A sum of squares for the Ising model in a tilted field on an open chain of three sites

Each site has a spin ½ with Pauli matrices X, Y, Z, and a string is a product of these. Enclose the lowest eigenvalue E₀ of
  (a) H = −4Z₁Z₂ − 2Z₂Z₃ − 2X₁ − 2X₂ − 4X₃ − 2Z₁ − Z₂ − 2Z₃
  (b) H = Z₁Z₂ + 2Z₂Z₃ − X₁ − X₂ − X₃ − 2Z₁ − 2Z₂ − 2Z₃
  (c) H = 2Z₁Z₂ + 2Z₂Z₃ − X₁ − 2X₂ − X₃ − Z₁ − Z₂ − Z₃

Bounds are rounded outwards (lower ones down, upper ones up). Unless stated otherwise, percentages come from the rounded numbers as printed.

(a) Giving each term its own lowest eigenvalue, E₀ ≥ −19. The aim is to write the energy as a constant plus squares A†A, whose means cannot be negative. In A†A, two strings with real coefficients leave a cross term only if they commute, and a relative factor i reverses that. Take
  A₁ = 8 − 3Z₂Z₃ − 6X₃ − 3Z₃
    A₁² = 118 − 48Z₂Z₃ − 96X₃ − 48Z₃ + 18Z₂
  A₂ = 3X₁ + 7Z₁ − 8Z₂ + 3iY₂
    A₂†A₂ = 131 − 48X₁Z₂ − 112Z₁Z₂ − 48X₂
  A₃ = 4 + 2Z₁Z₂ − 6Z₁ + 3iY₁ − 3iY₁Z₂
    A₃†A₃ = 74 + 16Z₁Z₂ − 48Z₁ − 42Z₂ + 48X₁Z₂ − 48X₁
Let W = A₁² + A₂†A₂ + A₃†A₃, and compare it with the energy term by term:
operator | coefficient in W | in 24H
Z₁Z₂ | −112 + 16 = −96 | −96
Z₂Z₃ | −48 | −48
X₁ | −48 | −48
X₂ | −48 | −48
X₃ | −96 | −96
Z₁ | −48 | −48
Z₂ | 18 − 42 = −24 | −24
Z₃ | −48 | −48
X₁Z₂ | −48 + 48 = 0 | 0
1 | 118 + 131 + 74 = 323 | 0
So 24H = W − 323. As ⟨W⟩ ≥ 0, E₀ ≥ −323/24 ≥ −13.4584.

For an upper bound, take these blocks side by side (unnormalized, with Z = 1 on ↑):
  6|↑⟩ + |↓⟩ on site 1, with ⟨X₁⟩ = 12/37, ⟨Z₁⟩ = 35/37
  6|↑⟩ + |↓⟩ on site 2, with ⟨X₂⟩ = 12/37, ⟨Z₂⟩ = 35/37
  5|↑⟩ + 2|↓⟩ on site 3, with ⟨X₃⟩ = 20/29, ⟨Z₃⟩ = 21/29
A term's mean is the product of its parts' means in the blocks. This gives ⟨H⟩ = −4·(35/37)·(35/37) − 2·(35/37)·(21/29) − 2·(12/37) − 2·(12/37) − 4·(20/29) − 2·(35/37) − 35/37 − 2·(21/29) ≤ −13.2912.

Hence −13.4584 ≤ E₀ ≤ −13.2912, a gap of 1.3% of the trial energy's depth below the spectrum's mean (at 0). Numerically (uncertified) E₀ ≈ −13.3265, so the lower bound has 79% of the slack. Of the unrounded lower bound's slack in the ground state, in shares rounded to add up, the squares in turn hold 21%, 23%, 56%.

(b) Term by term, E₀ ≥ −12. Take
  A₁ = 2 − 2X₂ + iY₂Z₃
    A₁†A₁ = 9 − 8X₂ + 4Z₂Z₃
  A₂ = 5 + 2Z₂Z₃ − 3Z₂ − 6Z₃ + 3iY₃ + iZ₂Y₃
    A₂†A₂ = 84 + 56Z₂Z₃ − 48Z₂ − 72Z₃ − 32X₃
  A₃ = 3 + Z₁Z₂ − X₁ − 2Z₁
    A₃² = 15 + 6Z₁Z₂ − 6X₁ − 12Z₁ − 4Z₂
Let W = 4A₁†A₁ + A₂†A₂ + 6A₃²:
operator | in W | in 36H
Z₁Z₂ | 6·6 = 36 | 36
Z₂Z₃ | 4·4 + 56 = 72 | 72
X₁ | 6·(−6) = −36 | −36
X₂ | 4·(−8) = −32 | −36
X₃ | −32 | −36
Z₁ | 6·(−12) = −72 | −72
Z₂ | −48 + 6·(−4) = −72 | −72
Z₃ | −72 | −72
1 | 4·9 + 84 + 6·15 = 210 | 0
So 36H = W − 210 − 4X₂ − 4X₃. As ⟨W⟩ ≥ 0 and no string's mean exceeds 1 in size, E₀ ≥ (−210 − 4 − 4)/36 = −109/18 ≥ −6.0556.

For an upper bound, take these blocks side by side:
  5|↑⟩ + |↓⟩ on site 1, with ⟨X₁⟩ = 5/13, ⟨Z₁⟩ = 12/13
  3|↑↑⟩ + 2|↑↓⟩ + 6|↓↑⟩ + |↓↓⟩ on sites 2 and 3, with ⟨X₂⟩ = ⟨Z₃⟩ = 4/5, ⟨Z₂⟩ = −12/25, ⟨X₃⟩ = 12/25, ⟨Z₂Z₃⟩ = −3/5
This gives ⟨H⟩ = (12/13)·(−12/25) + 2·(−3/5) − 5/13 − 4/5 − 12/25 − 2·(12/13) − 2·(−12/25) − 2·(4/5) = −1883/325 ≤ −5.7938.

Hence −6.0556 ≤ E₀ ≤ −5.7938, a gap of 4.5% of the trial energy's depth below the spectrum's mean (at 0). Numerically E₀ ≈ −5.8243, so the lower bound has 88% of the slack. The squares hold 10%, 3%, 50%, and the leftover terms 37%.

(c) Term by term, E₀ ≥ −11. H is unchanged by the site permutation (1 3). Average the ground state over the group that this generates, and write ≃ between operators that then have equal means. Then H ≃ 4Z₁Z₂ − 2X₁ − 2X₂ − 2Z₁ − Z₂. Take
  A₁ = 7 + 3Z₁Z₂ − 6X₁ − 3Z₁ − Z₂ − 2iY₁
    A₁†A₁ = 108 + 48Z₁Z₂ − 72X₁ − 72Z₁ − 32Z₂
  A₂ = 4Z₂Z₃ + 2X₂ − iZ₁Y₂ − 3iY₂Z₃ + 2Z₁Z₃
    A₂†A₂ = 34 − 24X₂ + 20Z₁Z₂ + 12Z₂Z₃ + 6Z₁Z₃ ≃ 34 − 24X₂ + 32Z₁Z₂ + 6Z₁Z₃
Let W = A₁†A₁ + 3A₂†A₂:
operator | in W | in 36H
Z₁Z₂ | 48 + 3·32 = 144 | 144
X₁ | −72 | −72
X₂ | 3·(−24) = −72 | −72
Z₁ | −72 | −72
Z₂ | −32 | −36
Z₁Z₃ | 3·6 = 18 | 0
1 | 108 + 3·34 = 210 | 0
So 36H ≃ W − 210 − 4Z₂ − 18Z₁Z₃. Thus E₀ ≥ (−210 − 4 − 18)/36 = −58/9 ≥ −6.4445.

For an upper bound, take the state:
  2|↑↑↑⟩ + |↑↑↓⟩ + 6|↑↓↑⟩ + |↑↓↓⟩ + |↓↑↑⟩ + |↓↑↓⟩ + |↓↓↑⟩ on sites 1, 2 and 3, with ⟨X₁⟩ = ⟨X₃⟩ = 2/5, ⟨Z₁⟩ = ⟨Z₃⟩ = 13/15, ⟨X₂⟩ = 28/45, ⟨Z₂⟩ = −31/45, ⟨Z₁Z₂⟩ = ⟨Z₂Z₃⟩ = −11/15
This gives ⟨H⟩ = 2·(−11/15) + 2·(−11/15) − 2/5 − 2·(28/45) − 2/5 − 13/15 + 31/45 − 13/15 = −271/45 ≤ −6.0222.

Hence −6.4445 ≤ E₀ ≤ −6.0222, a gap of 7.0% of the trial energy's depth below the spectrum's mean (at 0). Numerically E₀ ≈ −6.0610, so the lower bound has 91% of the slack. The squares hold 12%, 10%, and the leftover terms 78%.